A sum of squares for a Heisenberg magnet on a square

Site i has spin sᵢ and spin vector Sᵢ (ħ = 1). Enclose the lowest eigenvalue E₀ of
  (a) H = 2S₁·S₂ + 2S₁·S₄ − S₂·S₃ − S₃·S₄, with all spins 1/2
  (b) H = S₁·S₂ + 2S₁·S₄ + 2S₂·S₃ + 2S₃·S₄, with all spins 1/2

Bounds are rounded outwards (lower ones down, upper ones up). Percentages come from the rounded numbers as printed.

(a) The aim is to write the energy as a constant plus squares A†A, whose means cannot be negative. Write [i j] for 4Sᵢ·Sⱼ. For spins ½, [i j]² = 3 − 2[i j] and [i j][j k] + [j k][i j] = 2[i k]. H is unchanged by the site permutation (2 4). Average the ground state over the group that this generates, and write ≃ between operators that then have equal means. Let K = 4H ≃ 4[1 2] − 2[2 3], and take
  A₁ = 5 + [1 2] + [1 4] − [3 4]
    A₁² = 34 + 8[1 2] + 8[1 4] − 12[3 4] + 2[2 4] − 2[1 2][3 4] − 2[1 3] ≃ 34 + 16[1 2] − 12[2 3] + 2[2 4] − 2[1 2][3 4] − 2[1 3]
  A₂ = 7 + 3[1 2] + 3[1 3] + [1 4] + 6[3 4]
    A₂² = 214 + 24[1 2] + 36[1 3] + 48[1 4] + 18[3 4] + 18[2 3] + 6[2 4] + 36[1 2][3 4] ≃ 214 + 72[1 2] + 36[1 3] + 36[2 3] + 6[2 4] + 36[1 2][3 4]
Let W = 18A₁² + A₂², and compare it with the energy term by term:
operator | coefficient in W | in 90K
[1 2] | 18·16 + 72 = 360 | 360
[2 3] | 18·(−12) + 36 = −180 | −180
[2 4] | 18·2 + 6 = 42 | 0
[1 2][3 4] | 18·(−2) + 36 = 0 | 0
[1 3] | 18·(−2) + 36 = 0 | 0
1 | 18·34 + 214 = 826 | 0
So 90K ≃ W − 826 − 42[2 4]. As ⟨W⟩ ≥ 0 and each bracket is −3 or 1, 4E₀ ≥ (−826 − 42)/90 = −434/45 ≥ −9.6445.

For an upper bound, take the state with
  S₂ + S₄ (spin 1) and S₁ coupled to spin 1/2 up, with scalar product −1 and ⟨S₁ᶻ⟩ = −1/6, ⟨S₂ᶻ⟩ = ⟨S₄ᶻ⟩ = 1/3
  S₃ᶻ = 1/2
In a group of sites at its largest spin p, Sᵢ acts as sᵢ/p times the group's spin, and an inner bond gives sᵢsⱼ. The moments follow from a rule: if spins p and q are coupled to total spin S with Sᶻ = S, the first has the mean z component [S(S+1) + p(p+1) − q(q+1)]/(2S + 2). A bond between separate factors of the state gives ⟨Sᵢᶻ⟩⟨Sⱼᶻ⟩. This gives ⟨H⟩ = 2·(−1/2) + 2·(−1/2) − (1/3)·(1/2) − (1/2)·(1/3) = −7/3 ≤ −2.3333.

Hence −2.4112 ≤ E₀ ≤ −2.3333, a gap of 3.3% of the trial energy's depth below the spectrum's mean (at 0). Numerically (uncertified) E₀ ≈ −2.3860, so the upper bound has 68% of the slack.

(b) H is unchanged by the site permutation (1 2)(3 4). Average the ground state over the group that this generates, and write ≃ between operators that then have equal means. Let K = 4H ≃ [1 2] + 4[1 4] + 2[3 4], and take
  A₁ = 11 + 3[1 4] + 2[3 4]
    A₁² = 160 + 48[1 4] + 36[3 4] + 12[1 3]
  A₂ = 5 + 2[1 4] + 6[2 4] + 3[3 4]
    A₂² = 172 + 12[1 4] − 12[2 4] + 12[3 4] + 24[1 2] + 12[1 3] + 36[2 3] ≃ 172 + 48[1 4] + 12[3 4] + 24[1 2]
Let W = A₁² + A₂²:
operator | in W | in 24K
[1 2] | 24 | 24
[1 4] | 48 + 48 = 96 | 96
[3 4] | 36 + 12 = 48 | 48
[1 3] | 12 | 0
1 | 160 + 172 = 332 | 0
So 24K ≃ W − 332 − 12[1 3]. Thus 4E₀ ≥ (−332 − 12)/24 = −43/3 ≥ −14.3334.

For an upper bound, take −2a + 3b, where a = (1,2)(3,4), b = (1,4)(2,3) are products of singlets (↑↓ − ↓↑)/√2. Between two of them, Sᵢ·Sⱼ is −3/4 or 3/4 times the overlap if their bonds link i to j in an odd or even number of steps, and otherwise 0. So
  ⟨a|H|a⟩ = (3/4)(−1 − 2) = −9/4
  ⟨a|b⟩ = −1/2, ⟨a|H|b⟩ = (−3/8)(−1 − 2 − 2 − 2) = 21/8
  ⟨b|H|b⟩ = (3/4)(−2 − 2) = −3
and ⟨H⟩ = [4·(−9/4) − 12·(21/8) + 9·(−3)]/[4 − 12·(−1/2) + 9] = −135/38 ≤ −3.5526.

Hence −3.5834 ≤ E₀ ≤ −3.5526, a gap of 0.87% of the trial energy's depth below the spectrum's mean (at 0). Numerically E₀ ≈ −3.5528, so the lower bound has over 99% of the slack.